A bulk exciton with Rashba coupling in both bands

In effective atomic units, H = ½p² + 0.75(σ_xp_y − σ_yp_x) − 0.1(τ_xp_y − τ_yp_x) − 1/r describes the relative motion at zero total momentum, with Pauli matrices σ and τ for the two carriers and no exchange. Enclose E, the lowest level with J_z = L_z + (σ_z + τ_z)/2 = 2 and odd parity in z, in the 3D continuum.

Bounds are rounded outwards (lower ones down, upper ones up). Gaps and percentages come from the printed numbers.

Without the attraction, H₀ has the lowest band ½p² − √((0.85p_y)² + (0.85p_x)²). Its minimum is at |p| = 0.85, where the energy is E₀ = −0.85²/2 = −0.36125.

Absorbing the coupling into a matrix gauge field costs at most (0.7225 + 0.7225)/2, so the diamagnetic inequality in z > 0 gives E ≥ −0.125 − 0.7225 = −0.8475. Giving 0.14p² to the attraction puts its lowest level in this sector, n = 3, at −(1/18)/0.28. Then the band of H₀ − 0.14p² starts at −0.85²/1.44 = −289/576. Together, E ≥ −0.7002. From above, the trial function r² e^(−λr) with nℓ, m, spin = 3d, 1, ↑↑ has ⟨H⟩ = 0.5λ² − (1/3)λ, and λ = 0.33 gives E ≤ −0.0555.

To prove E ≥ ε, show that H − ε has no negative eigenvalue. For a share t of the kinetic energy, write H − ε = [t(p² + λ²)/2 − 1/r] + W. The bracket is diagonal in the Sturmians, which are Coulomb functions with the common exponent λ and ⟨1/r⟩ = 1. Its entries are tλn − 1, with n = radial nodes + ℓ + 1, so only the first few are negative. If W ≥ 0, then W ≥ WP(PWP)⁻¹PW for any projector P (Aronszajn), and with P on a few Sturmians that leaves a finite matrix. For one function φ, with w = ⟨s, Wφ⟩ on each Sturmian s, the determinant changes sign, so that one negative eigenvalue is lifted, if ⟨φ, Wφ⟩ + Σw²/(tλn − 1) < 0. Sturmians left out of a table have w = 0.

Take t = 0.25, λ = 1.1 and ε = −0.64. Then the band of H₀ − 0.125p² starts at −0.85²/1.5 = −289/600. That is at least ε + tλ²/2 = −0.48875, so W ≥ 0. For the single Sturmian φ with nℓ, m, spin = 3d, 1, ↑↑,
  Wφ = [2.475/r + 0.035 + 0.75(σ_xp_y − σ_yp_x) − 0.1(τ_xp_y − τ_yp_x)]φ.
The table has each operator's element between s and φ at λ = 1. By scaling, w is their sum with the weights 0.035/1.1 ≈ 0.031818, 0.75 and −0.1, plus 2.475 for s = φ.
s (nℓ, m, spin) | overlap | σ_xp_y − σ_yp_x | τ_xp_y − τ_yp_x | w | tλn − 1 | w²/(tλn − 1)
3d, 1, ↑↑ | 3 | 0 | 0 | 2.570 | −0.175 | −37.74
4d, 1, ↑↑ | −√6/2 | 0 | 0 | −0.03897 | 0.1 | 0.015
4f, 2, ↑↓ | 0 | 0 | −√6 | 0.2449 | 0.1 | 0.5998
4f, 2, ↓↑ | 0 | −√6 | 0 | −1.837 | 0.1 | 33.75
The last column and ⟨φ, Wφ⟩ = 2.570 add up to −0.81 < 0. That lifts the bracket's only negative entry, so E ≥ −0.64.

Now P takes all Sturmians with n ≤ N. The upper bound is Rayleigh–Ritz's in the same shells, with its own λ, and both are checked in interval arithmetic.
N | functions | λ | t | lower | upper | gap/binding | seconds, given λ
3 | 1 | 1.1 | 0.25 | −0.64 | −0.05 | 4.6 | 0.008
4 | 4 | 1.1 | 0.21 | −0.585 | −0.34 | 1.9 | 0.008
5 | 9 | 1.1 | 0.18 | −0.557 | −0.418 | 1.1 | 0.009
7 | 25 | 1.1 | 0.15 | −0.516 | −0.472 | 0.34 | 0.01
9 | 49 | 1.1 | 0.133 | −0.4979 | −0.4861 | 0.091 | 0.02
12 | 100 | 1.1 | 0.127 | −0.49134 | −0.49019 | 0.0089 | 0.03
16 | 196 | 1.1 | 0.127 | −0.490694 | −0.490658 | 2.8e-4 | 0.07
22 | 400 | 1.1 | 0.127 | −0.490675982 | −0.490675848 | 1.0e-6 | 0.4
27 | 625 | 1.1 | 0.12 | −0.4906759217 | −0.4906759204 | 1.0e-8 | 0.4
The binding energy obeys 0.1294259204 ≤ E₀ − E ≤ 0.1294259217, and relative gaps use its lower end. The earlier lower bounds fall short of the best upper one by 276% (diamagnetic inequality), 162% (shared kinetic energy) and 115% (one-function projection).

Perturbation theory from −1/18 adds −1.145 (ℓ = 3) at second order. Its total, −1.201, is below the best lower bound by 549% of the binding energy.

Keeping only the lowest angular momenta, at N = 16 and the same λ, with t searched afresh:
max ℓ | its weight in ψ at N = 27 (uncertified) | lower | upper
2 | 0.1450 | −0.64 | −0.05
3 | 0.2954 | −0.585 | −0.35
4 | 0.2414 | −0.550 | −0.430
5 | 0.1457 | −0.531 | −0.459
6 | 0.0887 | −0.513 | −0.477

The best Ritz function's moments (uncertified), with the first trial's in brackets, are ⟨1/r⟩ ≈ 0.208 (0.110), ⟨r⟩ ≈ 5.56 (10.6), ⟨σ_xp_y − σ_yp_x⟩ ≈ −0.912 (0), ⟨τ_xp_y − τ_yp_x⟩ ≈ 0.899 (0), ⟨σ_z⟩ ≈ 0.0230 (1.00) and ⟨σ·τ⟩ ≈ −0.975 (1.00).

Other levels, bounded the same way:
sector | level | lower | upper | level − E ≥ | ≤
J_z = 0, even mirror parity, even in z | 1 | −0.84128 | −0.84127 | −0.35061 | −0.35059
J_z = 0, odd mirror parity, even in z | 1 | −1.04546 | −1.04545 | −0.55479 | −0.55477
J_z = 1, even in z | 1 | −0.96764 | −0.96763 | −0.47697 | −0.47695

Varying a factor on the coupling:
factor | E₀ | binding at least | at most
0.3 | −0.03251 | 0.08059 | 0.08060
0.7 | −0.1770 | 0.11192 | 0.11193
1 | −0.36125 | 0.12942 | 0.12943
1.4 | −0.7081 | 0.14699 | 0.14701